Is there a gap in a chain of 3 species with biased exchange?

Each site of an infinite chain has the states |0⟩, |1⟩, |2⟩, and H = Σhᵢ, where hᵢ acts on 2 consecutive sites as P₁ + P₂ + P₃ + (1/4)P₄, with orthogonal projectors on
P₁: |01⟩ − 3|10⟩
P₂: |02⟩ − 2|20⟩
P₃: |12⟩ − 3|21⟩
P₄: |11⟩
Bound Δ, the infimum of the positive spectrum over all finite defects and domain walls between zero-energy states.

All bounds are rounded outwards (lower ones down, upper ones up). The percentage width comes from the printed bounds.

The moves conserve the counts N(1) and N(2). Up to period 3, the repeating patterns on which no term acts are 0 and 2.

Upper bounds. H maps a finite defect in such patterns only to other shapes and positions of it, and any positive level among these is at least Δ (z is the Bloch phase per step, tried at ±1). A search of hundreds of defects for low levels gave these examples:
- …000 1 000… only hops, in steps of 1. On it 10H = 10 − 3z − 3z⁻¹. At z = 1 this is 2/5.
- …000 2 000… only hops, in steps of 1. On it 5H = 5 − 2z − 2z⁻¹. At z = 1 this is 1/5.
- …000 100021 222… reaches more than 1000 shapes. Keeping 3, 10, 40, 200, 1000 of them, always adding the narrowest neighbour (widths up to 6, 6, 6, 7, 8), and minimizing ⟨H²⟩/⟨H⟩, which ignores zero modes, gives Δ ≤ 2.00, 0.290, 0.200, 0.1831, 0.18155.

On 3 sites, h₁+h₂ splits the strings on which it acts into connected classes:
001 010 100 (and 1 more with this spectrum): [[1,−3,0], [−3,10,−3], [0,−3,9]]/10, eigenvalues 0, 7/10, 13/10
002 020 200 (and 1 more with this spectrum): [[1,−2,0], [−2,5,−2], [0,−2,4]]/5, eigenvalues 0, 3/5, 7/5
011 101 110 (and 1 more with this spectrum): [[7,−6,0], [−6,20,−6], [0,−6,23]]/20, characteristic polynomial 400x³ − 1000x² + 689x − 107, eigenvalues 0.219, 0.863, 1.42
012 021 102 120 201 210: [[2,−3,−3,0,0,0], [−3,11,0,0,−4,0], [−3,0,11,−4,0,0], [0,0,−4,9,0,−3], [0,−4,0,0,9,−3], [0,0,0,−3,−3,18]]/10, characteristic polynomial x(x − 2)(100x² − 200x + 83)², eigenvalues 0, (10 − √17)/10 (×2), (10 + √17)/10 (×2), 2
111: 1/2

A short certificate, checked exactly, is M = {h₁,h₂} + ΣᵢΣ_P aᵢ(P) g(P) Pᵢ ≥ 0, where h = Σg(P) P:
projector | g | a₁, a₂ | g − Σa
P₁ | 1 | 0.7, 0.13 | 0.17
P₂ | 1 | 0.4, 0.43 | 0.17
P₃ | 1 | 0.2, 0.63 | 0.17
P₄ | 1/4 | 0.04, 0.04 | 0.17
The anticommutators have total weight 1 at distance 1, as in H², and farther terms commute and have products ≥ 0. So the translates of M add up to at most H² − 0.17H, and Δ ≥ 0.17.

Lower bounds. Let εₘ be the least nonzero level of m consecutive terms with open ends. Terms more than 1 apart commute, so their products are ≥ 0, and ‖h‖ ≤ 1. Squaring the block and adding its translates, as Knabe did, then gives Δ ≥ (mεₘ − 1)/(m − 1). Gosset and Mozgunov's weights j(m + 1 − j) on the terms give (28/27)(ε₆ − 3/28) at m = 6. More flexibly, a semidefinite program makes Σᵢⱼhᵢhⱼ/(m − |i − j|) − γΣhᵢ/m + Y⊗1 − 1⊗Y ≥ 0 on the block, where Y acts on the excited states of m − 1 terms, within each class of strings that they connect. Over all translates Y cancels and only distant products are missing, so H² ≥ γH and Δ ≥ γ.
m | largest matrix | εₘ ≥ | in the class of | Knabe | Gosset–Mozgunov | unknowns in Y | γ | seconds
2 | 6 | 0.2185 | 011 | none | none | 4 | 0.1790 | 0.02
3 | 12 | 0.1921 | 0112 | none | none | 40 | 0.18092 | 0.05
4 | 30 | 0.1876 | 00112 | none | none | 312 | 0.18114 | 0.1
5 | 90 | 0.1832 | 001122 | none | 0.0441 | 2336 | 0.18118 | 2
6 | 210 | 0.1823 | 0001122 | 0.0187 | 0.0779 | – | not run | 0.1

What mattered at m = 4. Each version of that inequality is limited by a worst block state (uncertified), whose products at distance 0, 1, … add up to about the best γ, in units of its energy. With Y = 0 it has 14, 36, 36, 14% of its energy on successive terms (averaged over degenerate states), whereas Y forces equal shares.
version | % of its energy in the leading parts of h | products by distance | γ
Y = 0 | P₂: 82, P₁: 9, P₃: 9 | 1.000, −0.872, ≈0, ≈0 | 0.128
no products beyond distance 1 | P₄: 89.1, P₁: 5.4, P₃: 5.4, the rest: 0.1 | 0.331, −0.152 | 0.1794
full | P₄: 89, P₁: 5, P₃: 5, the rest: 1 | 0.334, −0.153, 0.001, ≈0 | 0.18114

So 0.18118 ≤ Δ ≤ 0.18155, a width of 0.20% of the upper bound.